Closed-walk bounds for the Kitaev model on the simplex-decorated square-octagon lattice, K = (2, 2, 3, 2)

Spins 1/2, with their three Pauli matrices Γ, sit on the infinite square-octagon lattice with every site replaced by a fully connected group of sites, one for each of its bonds. Its 2D cell has twelve sites (A1 to A4, B1 to B8), and A4(0,−1) is A4 shifted by (0,−1) cells. Each cell's 18 bonds form four symmetry classes:
class 1, K₁ = 2: A1–B1, A1–B3, A2–B2, A2–B4, A3–B6, A3–B8, A4–B5, A4–B7 (making three-site paths)
class 2, K₂ = 2: B1–B3, B2–B4, B5–B7, B6–B8 (making dimers)
class 3, K₃ = 3: B1–B2, B3–B6, B4–B5, B7–B8 (making dimers)
class 4, K₄ = 2: A1–A4(0,−1), A2–A3(1,0) (making dimers)
A site uses a different Γ for each of its bonds in H = Σ K ΓᵢΓⱼ. Bound the ground-state energy per site, e, without assuming a flux sector.

Bounds are rounded outwards (lower ones down, upper ones up), and any percentage after “over” down. Gaps come from the printed bounds.

Kitaev's mapping turns H into free Majorana fermions with conserved bond signs uᵢⱼ = −uⱼᵢ = ±1. For the best signs, e = −⟨|ε|⟩/2, averaged over the eigenvalues ε of Mᵢⱼ = iKuᵢⱼ. Row sums show |ε| ≤ 7. The moments μₙ = ⟨εⁿ⟩ count closed walks, and odd loops cancel against their reverses. Let w₁, w₂, w₃, w₄ be the mean product of iu around these loops, from −1 (π flux) to 1:
w₁: B1–B2–B4–B5–B7–B8–B6–B3, one octagon a cell
w₂: A1–B1–B2–B4–B5–B7–B8–A3–B6–B3, four decagons a cell
w₃: A1–B1–B2–B4–B5–A4–B7–B8–B6–B3, two decagons a cell
w₄: A1–B1–B2–A2–B4–B5–A4–B7–B8–A3–B6–B3, one dodecagon a cell
With ΣK² = 12 at A1 and 17 at B1,
  μ₂ = 46/3
  μ₄ = 390
  μ₆ = 34090/3
  μ₈ = 1055618/3 + 1728w₁
  μ₁₀ = 11280942 + 181440w₁ + 34560w₂ + 17280w₃
  μ₁₂ = 369964630 + 12135744w₁ + 3815424w₂ + 1907712w₃ + 41472w₄

Cauchy–Schwarz gives e ≥ −√μ₂/2 ≥ −1.9579. An even polynomial that touches t = |ε| from above at 2 and 11/2 uses more:
  130196 + 46533t² − 1272t⁴ + 16t⁶ − 148500t = (t − 2)²(2t − 11)²(269 + 60t + 4t²) ≥ 0.
Averaging gives 148500⟨|ε|⟩ ≤ 1588306/3 for any flux. So e ≥ −794153/445500 > −1.7827.

For a trial sector, take u = 1 along each bond as listed, but −1 on A1–B1 and A3–B8, repeated in every cell. Then w₁ = −1, w₂ = 1, w₃ = 1 and w₄ = −1, and this sector has μ₄ = 390 and μ₆ = 34090/3. Hölder's inequality gives e ≤ −√(μ₂³/μ₄)/2 ≤ −1.5201, and polynomials under |ε| of degree 8, 12, 16, 20 and 60 give −1.6584, −1.7084, −1.7213, −1.7282 and −1.7447. An uncertified band sum is −1.7448.

Any even polynomial above |ε| on [0, 7] bounds e from below once every loop is given its worst flux. A linear program picks one of each degree, and Sturm's theorem checks it. The last two columns describe the uncertified optimum, and like the gap they use the loop relations.
degree | loop types | e ≥ | with loop relations | relative gap to −1.7447 | touches at t | w₁, w₂, w₃, w₄
2 | 0 | −1.9579 | −1.9579 | 12% | 3.9 | –
4 | 0 | −1.8619 | −1.8619 | 6.7% | 3.3, 7.0 | –
6 | 0 | −1.7814 | −1.7814 | 2.1% | 2.2, 5.5 | –
8 | 1 | −1.7713 | −1.7713 | 1.5% | 2.0, 5.3, 7.0 | −1
10 | 3 | −1.7592 | −1.7592 | 0.83% | 1.7, 4.4, 5.8 | −1, 1, 1
12 | 4 | −1.7567 | −1.7567 | 0.69% | 1.6, 4.1, 5.7, 7.0 | −1, 1, 1, −1
14 | 4 | −1.7513 | −1.7513 | 0.38% | 1.4, 3.1, 5.0, 5.9 | −1, 1, 1, −1
16 | 5 | −1.7498 | −1.7498 | 0.29% | 1.3, 2.9, 4.9, 5.9, 7.0 | −1, 1, 1, −1
18 | 13 | −1.7479 | −1.7466 | 0.11% | 1.1, 2.5, 4.4, 5.4, 6.0 | −1, 1, 1, −1
20 | 28 | −1.7477 | −1.7460 | 0.075% | 1.0, 2.4, 4.3, 5.3, 6.0, 7.0 | −1, 1, 1, −1
The 132 loop relations at degree 20 are among the linear inequalities that follow when two loops' signs fix that of a third.

The best lower bound is the table's entry for degree 20 with loop relations, from a separate polynomial that isn't printed. So −1.7460 ≤ e ≤ −1.7447. At degree 20 with the loop relations, w₁ ≥ −0.71 would force e ≥ −1.7446, so over 85% of those octagons have π flux; and w₂ ≤ 0.71 would force e ≥ −1.7446, so over 85% of those decagons have zero flux; and w₃ ≤ 0.7 would force e ≥ −1.7446, so over 85% of those decagons have zero flux. Only w₁, w₂ and w₃ were tested in this way.